Cluster expansion of a lattice gas on the tetragonal hyperhoneycomb net: how to share the energy among clusters

The infinite tetragonal hyperhoneycomb net has sites (0,1,−1), (0,0,0), (0,0,2), (1,0,3), repeated with periods (2,0,0), (0,2,0) and (1,1,6), with metric R² = 3x² + 3y² + z². Each site has an occupation n = 0 or 1, and H = Σ V nᵢnⱼ + Σ W nᵢnⱼnₖ − Σ μ nᵢ, counting each pair once, with couplings labelled by symmetry class. W acts on every image of the triangle (0,1,−1), (0,0,0), (0,0,2) (2 per site).

class | R² | example | pairs per site
1 | 4 | (0,1,−1) to (0,0,0), Δz = ±1 | 1
1′ | 4 | (0,0,0) to (0,0,2), Δz = ±2 | 1/2

Bound the ground-state energy per site, E₀, for (V₁, V₁′, W, μ) = (4, −1, 1, 3), (6, 1, 1, 4) and (8, −6, 2, 19).

With spatial averages θ = ⟨n⟩, P = ⟨nᵢnⱼ⟩ and T = ⟨nᵢnⱼnₖ⟩, the energy per site is E = V₁P₁ + (1/2)V₁′P₁′ + 2WT − μθ. If a cluster's energy ε averages to E over its symmetry images, then E₀ ≥ min ε. Equal shares divide each coefficient by the number of such terms in the cluster. Optimized shares, from a linear program, move weight between terms that are congruent under the lattice's symmetries. Consistent marginals also allow differences of congruent products that are not in H, which average to zero too. Every bound is checked exactly on all states. The clusters need not be nested, and a site's letter also stands for its value.

sites | cluster | terms in θ, P₁, P₁′, T | states up to symmetry
6 | a (0,−1,−1), b (0,1,−1), c (0,0,0), d (0,0,2), e (−1,0,3), f (1,0,3) | 6, 4, 1, 4 | 21
8 | a (−1,1,−4), b (1,1,−4), c (0,1,−3), d (0,1,−1), e (0,0,0), f (0,0,2), g (−1,0,3), k (1,0,3) | 8, 5, 2, 6 | 88
10 | a (0,−1,−3), b (0,1,−3), c (0,−1,−1), d (0,1,−1), e (0,0,0), f (0,0,2), g (−1,0,3), k (1,0,3), l (−1,0,5), m (1,0,5) | 10, 4, 5, 8 | 210
12 | a (0,1,−1), b (2,1,−1), c (0,0,0), d (2,0,0), e (0,2,0), f (2,2,0), g (0,0,2), k (2,0,2), l (0,2,2), m (2,2,2), o (1,0,3), p (1,2,3) | 12, 8, 4, 8 | 570

The 6-site cluster can be checked by hand. The table below lists its states up to symmetry, with their sums of the terms in θ, P₁, P₁′, T, and their energies.
For (4, −1, 1, 3), equal shares for (θ, P₁, P₁′, T) are (−1/2, 1, −1/2, 1/2), which gives ε₁ ≥ −2. Adding (1/16)(a + b + e + f) − (1/8)(c + d), which averages to 0, gives ε₁′ ≥ −7/4.
For (6, 1, 1, 4), equal shares are (−2/3, 3/2, 1/2, 1/2), which gives ε₂ ≥ −8/3. Adding (1/6)(a + b + e + f) − (1/3)(c + d), which averages to 0, gives ε₂′ ≥ −2.
For (8, −6, 2, 19), equal shares are (−19/6, 2, −3, 1), which gives ε₃ ≥ −38/3. Adding (5/12)(a + b + e + f) − (5/6)(c + d), which averages to 0, gives ε₃′ ≥ −11.

abcdef | sums of its terms | 2ε₁ | 16ε₁′ | 6ε₂ | 2ε₂′ | 6ε₃ | 4ε₃′
000000 | 0, 0, 0, 0 | 0 | 0 | 0 | 0 | 0 | 0
000001 | 1, 0, 0, 0 | −1 | −7 | −4 | −1 | −19 | −11
000011 | 2, 0, 0, 0 | −2 | −14 | −8 | −2 | −38 | −22
000100 | 1, 0, 0, 0 | −1 | −10 | −4 | −2 | −19 | −16
000101 | 2, 1, 0, 0 | 0 | −1 | 1 | 0 | −26 | −19
000111 | 3, 2, 0, 0 | 1 | 8 | 6 | 2 | −33 | −22
001001 | 2, 0, 0, 0 | −2 | −17 | −8 | −3 | −38 | −27
001011 | 3, 0, 0, 0 | −3 | −24 | −12 | −4 | −57 | −38
001100 | 2, 0, 1, 0 | −3 | −28 | −5 | −3 | −56 | −44
001101 | 3, 1, 1, 1 | −1 | −11 | 3 | 0 | −57 | −43
001111 | 4, 2, 1, 2 | 1 | 6 | 11 | 3 | −58 | −42
010001 | 2, 0, 0, 0 | −2 | −14 | −8 | −2 | −38 | −22
010011 | 3, 0, 0, 0 | −3 | −21 | −12 | −3 | −57 | −33
010101 | 3, 1, 0, 0 | −1 | −8 | −3 | −1 | −45 | −30
010111 | 4, 2, 0, 0 | 0 | 1 | 2 | 1 | −52 | −33
011011 | 4, 1, 0, 0 | −2 | −15 | −7 | −2 | −64 | −41
011101 | 4, 2, 1, 2 | 1 | 6 | 11 | 3 | −58 | −42
011111 | 5, 3, 1, 3 | 3 | 23 | 19 | 6 | −59 | −41
110011 | 4, 0, 0, 0 | −4 | −28 | −16 | −4 | −76 | −44
110111 | 5, 2, 0, 0 | −1 | −6 | −2 | 0 | −71 | −44
111111 | 6, 4, 1, 4 | 5 | 40 | 27 | 9 | −60 | −40

For (4, −1, 1, 3), take particles only where z ≡ 0 mod 2 (4-site cell, space group I-4m2). Its moments (θ, P₁, P₁′, T) are (1/2, 0, 1/2, 0), so E₀ ≤ −7/4. The table gives a lowest state of each cluster under equal shares, and its lower bounds. Gaps, in brackets, are relative to the ordering energy (a uniformly random configuration’s energy minus this one’s), −3/8 + 7/4 = 11/8. Consistent marginals gain nothing over optimized shares on these clusters.

sites | lowest state | equal | optimized
6 | 110011 | −2 (18%) | −7/4
8 | 11001011 | −15/8 (9.1%) | −7/4
10 | 1111001111 | −14/5 (76%) | −7/4
12 | 001111111100 | −5/2 (55%) | −7/4

So E₀ = −7/4. On 6 sites equal shares pick 110011, which, averaged over the cluster's symmetries, gives ⟨c⟩ = 0 but ⟨a⟩ = 1, although these are congruent.

For (6, 1, 1, 4), take particles only where z ≡ 2 mod 3 (4-site cell, space group I4₁md). Its moments are (1/2, 0, 0, 0), so E₀ ≤ −2. Gaps, in brackets, are relative to the ordering energy, −1/8 + 2 = 15/8. Consistent marginals gain nothing over optimized shares on these clusters.

sites | lowest state | equal | optimized
6 | 110011 | −8/3 (36%) | −2
8 | 11001011 | −5/2 (27%) | −2
10 | 1111001111 | −14/5 (43%) | −2
12 | 001111111100 | −13/6 (8.9%) | −2

So E₀ = −2.

For (8, −6, 2, 19), take the structure found for (4, −1, 1, 3). Its moments are (1/2, 0, 1/2, 0), so E₀ ≤ −11. Gaps, in brackets, are relative to the ordering energy, −31/4 + 11 = 13/4. Consistent marginals gain nothing over optimized shares on these clusters.

sites | lowest state | equal | optimized
6 | 110011 | −38/3 (51%) | −11
8 | 11011011 | −253/20 (51%) | −11
10 | 1111001111 | −88/5 (203%) | −11
12 | 001111111100 | −47/3 (144%) | −11

So E₀ = −11.

The linear programs for the two largest clusters took 0.08 s on 10 sites and 0.2 s on 12 sites.